Testing the pair occupations of four fermion modes

Let pᵢ = ⟨nᵢ⟩ and pᵢⱼ = ⟨nᵢnⱼ⟩, in percent. Does any state, with any mixture of particle numbers, have these values?
  (a) p₁ = 60, p₂ = 25, p₃ = 70, p₄ = 50, p₁₂ = 5, p₁₃ = 40, p₁₄ = 20, p₂₃ = 15, p₂₄ = 15, p₃₄ = 40
  (b) p₁ = 38, p₂ = 52, p₃ = 40, p₄ = 34, p₁₂ = 14, p₁₃ = 6, p₁₄ = 8, p₂₃ = 20, p₂₄ = 6, p₃₄ = 8
  (c) p₁ = 38, p₂ = 58, p₃ = 58, p₄ = 62, p₁₂ = 32, p₁₃ = 26, p₁₄ = 28, p₂₃ = 32, p₂₄ = 28, p₃₄ = 26
  (d) p₁ = 48, p₂ = 38, p₃ = 78, p₄ = 42, p₁₂ = 32, p₁₃ = 36, p₁₄ = 24, p₂₃ = 34, p₂₄ = 10, p₃₄ = 38

(a) A two-body density matrix must obey the N-representability conditions D, G and Q. Their diagonal parts say that a pair's four outcomes have nonnegative probabilities, pᵢⱼ, pᵢ − pᵢⱼ, pⱼ − pᵢⱼ and 100 − pᵢ − pⱼ + pᵢⱼ:
modes | both | first only | second only | neither
1 2 | 5 | 55 | 20 | 20
1 3 | 40 | 20 | 30 | 10
1 4 | 20 | 40 | 30 | 10
2 3 | 15 | 10 | 55 | 20
2 4 | 15 | 10 | 35 | 40
3 4 | 40 | 30 | 10 | 20
For three modes, the unknown ⟨nᵢnⱼnₖ⟩ cancels between opposite outcomes. All three agree with probability 100 − pᵢ − pⱼ − pₖ + pᵢⱼ + pᵢₖ + pⱼₖ (the T1 condition), and i alone differs with pᵢ − pᵢⱼ − pᵢₖ + pⱼₖ (T2):
modes | agree | each alone differs
1 2 3 | 5 | 30, 45, 20
1 2 4 | 5 | 50, 25, 20
1 3 4 | 20 | 40, 10, 30
2 3 4 | 25 | 35, 30, 10

All pass, and a mixture of occupations has these values: 20% 0011, 10% 0101, 10% 0110, 20% 1000, 20% 1010, 15% 1011, 5% 1111.

(b) For pairs:
modes | both | first only | second only | neither
1 2 | 14 | 24 | 38 | 24
1 3 | 6 | 32 | 34 | 28
1 4 | 8 | 30 | 26 | 36
2 3 | 20 | 32 | 20 | 28
2 4 | 6 | 46 | 28 | 20
3 4 | 8 | 32 | 26 | 34
For triples:
modes | agree | each alone differs
1 2 3 | 10 | 38, 24, 28
1 2 4 | 4 | 22, 40, 34
1 3 4 | 10 | 32, 34, 24
2 3 4 | 8 | 34, 18, 40

All pass. But X = n₁ + n₂ + n₃ + n₄ − 1 is a whole number, so X(X − 1)/2 ≥ 0. As n² = n, its mean in percent would be
  100 − p₁ − p₂ − p₃ − p₄ + p₁₂ + p₁₃ + p₁₄ + p₂₃ + p₂₄ + p₃₄ = 100 − 38 − 52 − 40 − 34 + 14 + 6 + 8 + 20 + 6 + 8 = −2,
so no state has these values.

(c) For pairs:
modes | both | first only | second only | neither
1 2 | 32 | 6 | 26 | 36
1 3 | 26 | 12 | 32 | 30
1 4 | 28 | 10 | 34 | 28
2 3 | 32 | 26 | 26 | 16
2 4 | 28 | 30 | 34 | 8
3 4 | 26 | 32 | 36 | 6
For triples:
modes | agree | each alone differs
1 2 3 | 36 | 12, 20, 32
1 2 4 | 30 | 6, 26, 38
1 3 4 | 22 | 10, 34, 34
2 3 4 | 8 | 24, 28, 40

All pass. But X = −n₁ + n₂ + n₃ + n₄ − 1 is a whole number, so X(X − 1)/2 ≥ 0. Its mean in percent would be
  100 + 2p₁ − p₂ − p₃ − p₄ − p₁₂ − p₁₃ − p₁₄ + p₂₃ + p₂₄ + p₃₄ = 100 + 76 − 58 − 58 − 62 − 32 − 26 − 28 + 32 + 28 + 26 = −2,
so no state has these values.

(d) For pairs:
modes | both | first only | second only | neither
1 2 | 32 | 16 | 6 | 46
1 3 | 36 | 12 | 42 | 10
1 4 | 24 | 24 | 18 | 34
2 3 | 34 | 4 | 44 | 18
2 4 | 10 | 28 | 32 | 30
3 4 | 38 | 40 | 4 | 18
For triples:
modes | agree | each alone differs
1 2 3 | 38 | 14, 8, 40
1 2 4 | 38 | 2, 20, 40
1 3 4 | 30 | 26, 28, 16
2 3 4 | 24 | 32, 16, 28

All pass. But X = n₁ − n₂ + n₃ − n₄ is a whole number, so X(X − 1)/2 ≥ 0. Its mean in percent would be
  p₂ + p₄ − p₁₂ + p₁₃ − p₁₄ − p₂₃ + p₂₄ − p₃₄ = 38 + 42 − 32 + 36 − 24 − 34 + 10 − 38 = −2,
so no state has these values.